Local energies of the spin-3/2 Ising sawtooth chain with a field along x

Each cell n ∈ ℤ has spins aₙ and bₙ of length 3/2 (ħ = 1), and

H = Σₙ [aᶻₙbᶻₙ + bᶻₙaᶻₙ₊₁ + 0.5 aᶻₙaᶻₙ₊₁ − 3 (aˣₙ + bˣₙ)].

Bound the ground-state energy per cell, e, by Barta's inequality with Jastrow functions.

Bounds are rounded outwards (lower ones down, upper ones and ⟨H⟩ up), but a fraction's decimal after ≈ is rounded to the nearest. Gaps come from the printed bounds.

No off-diagonal element in the z basis is positive. The ground state is then nonnegative, so for any ψ > 0, e is an average of the local energy Hψ/ψ per cell over configurations, and at least its minimum. For spins of length s and z component m, put ψ = φ Π √binomial(2s, s + m). A step from m to m ± 1 then contributes s ∓ m in place of a square root. A pattern lists the sites in the order a₁, b₁, a₂, … and repeats. Single and double arrows are m = ±½ and ±3/2.

For φ = 1 the local energy is −3.375 on ⇑⇑, −6.375 on ⇑↑, −9.375 on ⇑↓, −12.375 on ⇑⇓ and −10.375 on ↑⇓, and a search of all patterns finds nothing lower than −12.375.

For φ = Πₙ u^((aᶻₙ)² + (bᶻₙ)²), lowering aᶻₙ multiplies φ by u^(−2aᶻₙ + 1); lowering bᶻₙ, by u^(−2bᶻₙ + 1) (with the values before the move).

pattern | local energy | at u = 8/7
⇑⇑ | 5.625 − 9u⁻² | −1.2656
⇑↑ | −0.375 − 4.5u⁻² − 1.5u² | −5.7795
⇑↓ | −3.375 − 4.5u⁻² − 1.5u² | −8.7795
⇑⇓ | −3.375 − 9u⁻² | −10.2656
↑↓ | −6.375 − 3u² | −10.2934
↑⇓ | −4.375 − 4.5u⁻² − 1.5u² | −9.7795

Each piece of the local energy depends on at most three consecutive spins, so a configuration is a path through overlapping words, and the lowest is a cycle. The table shows a few, including the lowest from a search of them all, the pattern ↑↓, so e ≥ −4035/392 ≈ −10.2934.

For φ = Πₙ u^((aᶻₙ)²) v^(2 (aᶻₙbᶻₙ + bᶻₙaᶻₙ₊₁)) w^((bᶻₙ)²), lowering aᶻₙ multiplies φ by u^(−2aᶻₙ + 1) v^(−2bᶻₙ₋₁ − 2bᶻₙ); lowering bᶻₙ, by v^(−2aᶻₙ − 2aᶻₙ₊₁) w^(−2bᶻₙ + 1).

pattern | local energy | at u = 12/11, v = 14/15, w = 21/20
⇑⇑ | 5.625 − 4.5(u⁻²v⁻⁶ + v⁻⁶w⁻²) | −6.2699
⇑↑ | 2.625 − 4.5u⁻²v⁻² − 3v⁻⁶ − 1.5v⁶w² | −7.3473
⇑↓ | −0.375 − 4.5u⁻²v² − 1.5v⁻⁶w² − 3v⁶ | −8.1538
⇑⇓ | −3.375 − 4.5(u⁻²v⁶ + v⁶w⁻²) | −8.5726
↑⇓ | −1.375 − 4.5v²w⁻² − 3v⁶ − 1.5u²v⁻⁶ | −9.6142
⇑↑⇓↑ | −4.125 − 2.25(u⁻²v⁻² + u⁻²v²) − 1.5w² | −9.5961
↑↑↓↑ | −3.125 − 1.5(v⁻² + w² + v²) − 0.75(u²v⁻² + u²v²) | −9.6095

With words of three spins, the search finds no cycle below the pattern ↑⇓, so e ≥ −9.6142.

A matrix-product state of bond dimension 16 gives e ≤ −9.2059. Each row below optimizes one factor for every product of z components of its type and of even degree. Distances count places in the order above. The factors printed above were simplified, so a row of the same type can do better. A gap is the distance to −9.2059 as a fraction of |e| ≈ 9.2059.

products | factors | e ≥ | gap | some lowest patterns | ⟨H⟩ in ψ | time
one site | 2 | −10.284 | 12% | ⇑⇓, ↓↑, ⇓⇑ | −8.824 | 0.01 s
pairs, distance ≤ 1 | 4 | −9.606 | 4.3% | ↓⇑, ⇑↑⇓↑, ↑↑↓↑ | −9.163 | 0.02 s
pairs, distance ≤ 2 | 6 | −9.273 | 0.73% | ⇑⇑, ↓⇓, ⇑↓↓⇑↓↓ | −9.2048 | 0.08 s
pairs, distance ≤ 3 | 8 | −9.232 | 0.28% | ⇑⇑, ↑↓, ⇑↓↓↓ | not computed | 0.5 s
degree ≤ 4, distance ≤ 1 | 10 | −9.569 | 3.9% | ↑↓, ↑⇓, ↓⇑ | −9.164 | 0.09 s
degree ≤ 4, distance ≤ 2 | 24 | −9.255 | 0.53% | ↑⇑, ⇑⇑↑⇑, ↑↓↓↓ | −9.20530 | 4 s

So local energies and that state give −9.232 ≤ e ≤ −9.2059. The lower bound comes from the optimized factors of the row “pairs, distance ≤ 3”, by a separate certificate that is not printed. For comparison, locally translation-invariant density matrices on three spins give e ≥ −9.265 (0.04 s), a gap of 0.0591, which is 2.3 times wider than the 0.0261 of local energies.